Is there a gap in a qutrit chain with the moves 01 ↔ 10, 02 ↔ 11 and 12 ↔ 21?

Each site of an infinite chain has the states |0⟩, |1⟩, |2⟩, and H = Σhᵢ, where hᵢ acts on 2 consecutive sites as P₁ + P₂ + P₃ + P₄, with orthogonal projectors on
P₁: |01⟩ − 3|10⟩
P₂: |02⟩ + 3|11⟩
P₃: 2|12⟩ − |21⟩
P₄: |20⟩
Bound Δ, the infimum of the positive spectrum over all finite defects and domain walls between zero-energy states.

All bounds are rounded outwards (lower ones down, upper ones up). The percentage width comes from the printed bounds, as does the percentage after “at least”, which is rounded down.

The moves conserve the count N(1) + 2N(2). Up to period 3, the repeating patterns on which no term acts are 0 and 2.

Upper bounds. H maps a finite defect in such patterns only to other shapes and positions of it, and any positive level among these is at least Δ (z is the Bloch phase per step, tried at ±1). A search of hundreds of defects for low levels gave these examples:
- …000 1 000… only hops, in steps of 1. On it 10H = 10 − 3z − 3z⁻¹. At z = 1 this is 2/5.
- …222 1 222… only hops, in steps of 1. On it 5H = 5 − 2z − 2z⁻¹. At z = 1 this is 1/5.
- …000 22220 222… reaches more than 1000 shapes. Keeping 3, 10, 40, 200, 1000 of them, always adding the narrowest neighbour (widths up to 6, 6, 6, 6, 8), and minimizing ⟨H²⟩/⟨H⟩, which ignores zero modes, gives Δ ≤ 1.10, 1.08, 0.0450, 0.0437, 0.0436.

On 3 sites, h₁+h₂ splits the strings on which it acts into connected classes:
001 010 100: [[1,−3,0], [−3,10,−3], [0,−3,9]]/10, eigenvalues 0, 7/10, 13/10
002 011 020 101 110: [[1,3,0,0,0], [3,10,0,−3,0], [0,0,11,0,3], [0,−3,0,10,−3], [0,0,3,−3,18]]/10, characteristic polynomial (x − 1)(10000x⁴ − 40000x³ + 49100x² − 18200x + 9), eigenvalues 0.000495, 0.698, 1, 1.30, …
012 021 102 111: [[9,−4,−3,0], [−4,3,0,3], [−3,0,10,3], [0,3,3,18]]/10, characteristic polynomial 200x⁴ − 800x³ + 1000x² − 400x + 9, eigenvalues 0.0239, 0.783, 1.22, 1.98
022 112 121 202 211: [[1,3,0,0,0], [3,17,−4,0,0], [0,−4,10,0,−4], [0,0,0,11,3], [0,0,−4,3,11]]/10, characteristic polynomial (x − 1)(625x⁴ − 2500x³ + 3025x² − 1050x + 36), eigenvalues 0.0384, 0.515, 1, 1.49, …
120 201 210: [[18,0,−4], [0,11,−3], [−4,−3,11]]/10, characteristic polynomial (x − 2)(25x² − 50x + 23), eigenvalues (5 − √2)/5, (5 + √2)/5, 2
122 212 221: [[4,−2,0], [−2,5,−2], [0,−2,1]]/5, eigenvalues 0, 3/5, 7/5
200 (and 1 more with this spectrum): 1

Lower bounds. Let εₘ be the least nonzero level of m consecutive terms with open ends. Terms more than 1 apart commute, so their products are ≥ 0, and ‖h‖ ≤ 1. Squaring the block and adding its translates, as Knabe did, then gives Δ ≥ (mεₘ − 1)/(m − 1), which no length below makes positive. More flexibly, a semidefinite program makes Σᵢⱼhᵢhⱼ/(m − |i − j|) − γΣhᵢ/m + Y⊗1 − 1⊗Y ≥ 0 on the block, where Y acts on the excited states of m − 1 terms, within each class of strings that they connect. Over all translates Y cancels and only distant products are missing, so H² ≥ γH and Δ ≥ γ.
m | largest matrix | εₘ ≥ | in the class of | unknowns in Y | γ | seconds
2 | 5 | 0.000495 | 002 | 4 | fails (≈ −0.94) | 0.02
3 | 12 | 0.000509 | 0002 | 54 | fails (≈ −0.0062) | 0.04
4 | 30 | 0.000509 | 00002 | 371 | 0.0309 | 0.2
5 | 76 | 0.000509 | 000002 | 2625 | 0.0410 | 6
6 | 196 | 0.000509 | 0000002 | – | not run | 0.2

What mattered at m = 4. Each version of that inequality is limited by a worst block state (uncertified), whose products at distance 0, 1, … add up to about the best γ, in units of its energy. With Y = 0 it has ≈0, 1, 51, 48% of its energy on successive terms, whereas Y forces equal shares.
version | % of its energy in the leading parts of h | products by distance | γ
Y = 0 | P₁: 49, P₂: 46, P₄: 5 | 1.000, −1.348, 0.027, 0.001 | none
no products beyond distance 1 | P₃: 62, P₂: 34, P₁: 4, the rest: <1 | 1.000, −1.069 | none
full | P₃: 58, P₂: 41, P₁: 1, the rest: <1 | 1.0000, −1.0214, 0.0513, 0.0011 | 0.0309

So 0.0410 ≤ Δ ≤ 0.0436, a width of 6.0% of the upper bound. The level ε₆ ≤ 0.000510, with ≈0, ≈0, ≈0, 1, 51, 48% of its energy on successive terms, lies at least 98% below Δ: the ends put it inside the bulk gap.